Is there a gap in a qubit chain with the moves 001 ↔ 010 and 011 ↔ 101?

Each site of an infinite chain has the states |0⟩, |1⟩, and H = Σhᵢ, where hᵢ acts on 3 consecutive sites as P₁ + P₂ + P₃, with orthogonal projectors on
P₁: |001⟩ − 2|010⟩
P₂: 3|011⟩ + 2|101⟩
P₃: |110⟩
Bound Δ, the infimum of the positive spectrum over all finite defects and domain walls between zero-energy states.

All bounds are rounded outwards (lower ones down, upper ones up). The percentage width comes from the printed bounds, as does the percentage after “at least”, which is rounded down.

The moves conserve the count N(1). Up to period 3, the repeating patterns on which no term acts are 0 and 1.

Upper bounds. H maps a finite defect in such patterns only to other shapes and positions of it, and any positive level among these is at least Δ (z is the Bloch phase per step, tried at ±1). A search of hundreds of defects for low levels gave these examples:
- …111 0 111… only hops, in steps of 1. On it 13H = 26 + 6z + 6z⁻¹. At z = −1 this is 14/13.
- …111 000… cannot move. On it H = 1.
- …000 1 000… only hops, in steps of 1. On it 5H = 5 − 2z − 2z⁻¹. At z = 1 this is 1/5.

On 4 sites, h₁+h₂ splits the strings on which it acts into connected classes:
0001 0010 0100: [[1,−2,0], [−2,5,−2], [0,−2,4]]/5, eigenvalues 0, 3/5, 7/5
0011 0101: [[58,4], [4,72]]/65, characteristic polynomial 65x² − 130x + 64, eigenvalues (65 − √65)/65, (65 + √65)/65
0110 1001 1010: [[110,0,30], [0,13,−26], [30,−26,72]]/65, characteristic polynomial (x − 1)(65x² − 130x + 4), eigenvalues (65 − √3965)/65, 1, (65 + √3965)/65
0111 1011 1101: [[9,6,0], [6,13,6], [0,6,17]]/13, characteristic polynomial (x − 1)(169x² − 338x + 81), eigenvalues (13 − 2√22)/13, 1, (13 + 2√22)/13
1100 (and 1 more with this spectrum): 1

On 5 sites, h₁+h₂+h₃ has these classes:
00001 00010 00100 01000: [[1,−2,0,0], [−2,5,−2,0], [0,−2,5,−2], [0,0,−2,4]]/5, characteristic polynomial x(x − 1)(25x² − 50x + 17), eigenvalues 0, (5 − 2√2)/5, 1, (5 + 2√2)/5
00011 00101 00110 01001 01010: [[58,4,0,0,0], [4,85,0,−26,0], [0,0,123,0,4], [0,−26,0,65,−26], [0,0,4,−26,124]]/65, eigenvalues 0.632, 0.891, 1.49, 1.88, …
00111 01011 01101 10011 10101: [[58,4,0,0,0], [4,117,30,0,0], [0,30,130,0,30], [0,0,0,58,4], [0,0,30,4,92]]/65, eigenvalues 0.878, 0.888, 1.09, 1.64, …
01100 10001 10010 10100: [[110,0,0,30], [0,13,−26,0], [0,−26,65,−26], [30,0,−26,72]]/65, characteristic polynomial 325x⁴ − 1300x³ + 1593x² − 586x + 4, eigenvalues 0.00696, 0.665, 1.34, 1.99
01110 10110 11001 11010: [[110,30,0,0], [30,130,0,30], [0,0,78,−26], [0,30,−26,137]]/65, characteristic polynomial (x − 1)(x − 2)(845x² − 3380x + 2992), eigenvalues 1, 1.32, 2, 2.68
01111 10111 11011 11101: [[9,6,0,0], [6,13,6,0], [0,6,26,6], [0,0,6,17]]/13, characteristic polynomial (x − 1)(169x³ − 676x² + 721x − 162), eigenvalues 0.306, 1, 1.32, 2.37
11000 (and 2 more with this spectrum): 1

A short certificate, checked exactly, is M = 0.2{h₁,h₂} + 0.8{h₂,h₃} + {h₁,h₃} + ΣᵢΣ_P aᵢ(P) Pᵢ ≥ 0, where h = ΣP:
projector | a₁, a₂, a₃ | 1 − Σa
P₁ | 0.13, 0.4, 0.3 | 0.17
P₂ | 0.25, 0.2, 0.38 | 0.17
P₃ | 0.05, 0.75, 0.03 | 0.17
The anticommutators have total weight 1 at each distance up to 2, as in H², and farther terms commute and have products ≥ 0. So the translates of M add up to at most H² − 0.17H, and Δ ≥ 0.17.

Lower bounds. Let εₘ be the least nonzero level of m consecutive terms with open ends. Terms more than 2 apart commute, so their products are ≥ 0, and ‖h‖ ≤ 1. Squaring the block and adding its translates, as Knabe did, then gives Δ ≥ (mεₘ − 2²)/(m − 2), which no length below makes positive. More flexibly, a semidefinite program makes Σᵢⱼhᵢhⱼ/(m − |i − j|) − γΣhᵢ/m + Y⊗1 − 1⊗Y ≥ 0 on the block, where Y acts on the excited states of m − 1 terms, within each class of strings that they connect. Over all translates Y cancels and only distant products are missing, so H² ≥ γH and Δ ≥ γ.
m | largest matrix | εₘ ≥ | in the class of | unknowns in Y | γ | seconds
3 | 5 | 0.00695 | 01100 | 20 | 0.199999 | 0.06
4 | 9 | 0.00166 | 011000 | – | not run | 0.01
5 | 14 | 0.000411 | 0110000 | – | not run | 0.02
6 | 28 | 0.000102 | 01100000 | – | not run | 0.03
7 | 48 | 0.00002 | 011000000 | – | not run | 0.05
8 | 90 | 0.000006 | 0110000000 | – | not run | 0.1
9 | 165 | 0.000001 | 01100000000 | – | not run | 0.2

What mattered at m = 3. Each version of that inequality is limited by a worst block state (uncertified), whose products at distance 0, 1, … add up to about the best γ, in units of its energy. With Y = 0 it has 47, 50, 3% of its energy on successive terms, whereas Y forces equal shares.
version | % of its energy in the leading parts of h | products by distance | γ
Y = 0 | P₂: 47, P₃: 33, P₁: 20 | 1.000, −1.490, ≈0 | none
full | P₁: 100 | 1.000, −0.800, ≈0 | 0.199999

So 0.199999 ≤ Δ ≤ 1/5, a width of under 0.001% of the upper bound. The level ε₉ ≤ 0.000002, with 45, 49, 5, 1, <1, <1, ≈0, ≈0, ≈0% of its energy on successive terms, lies at least 99% below Δ: the ends put it inside the bulk gap.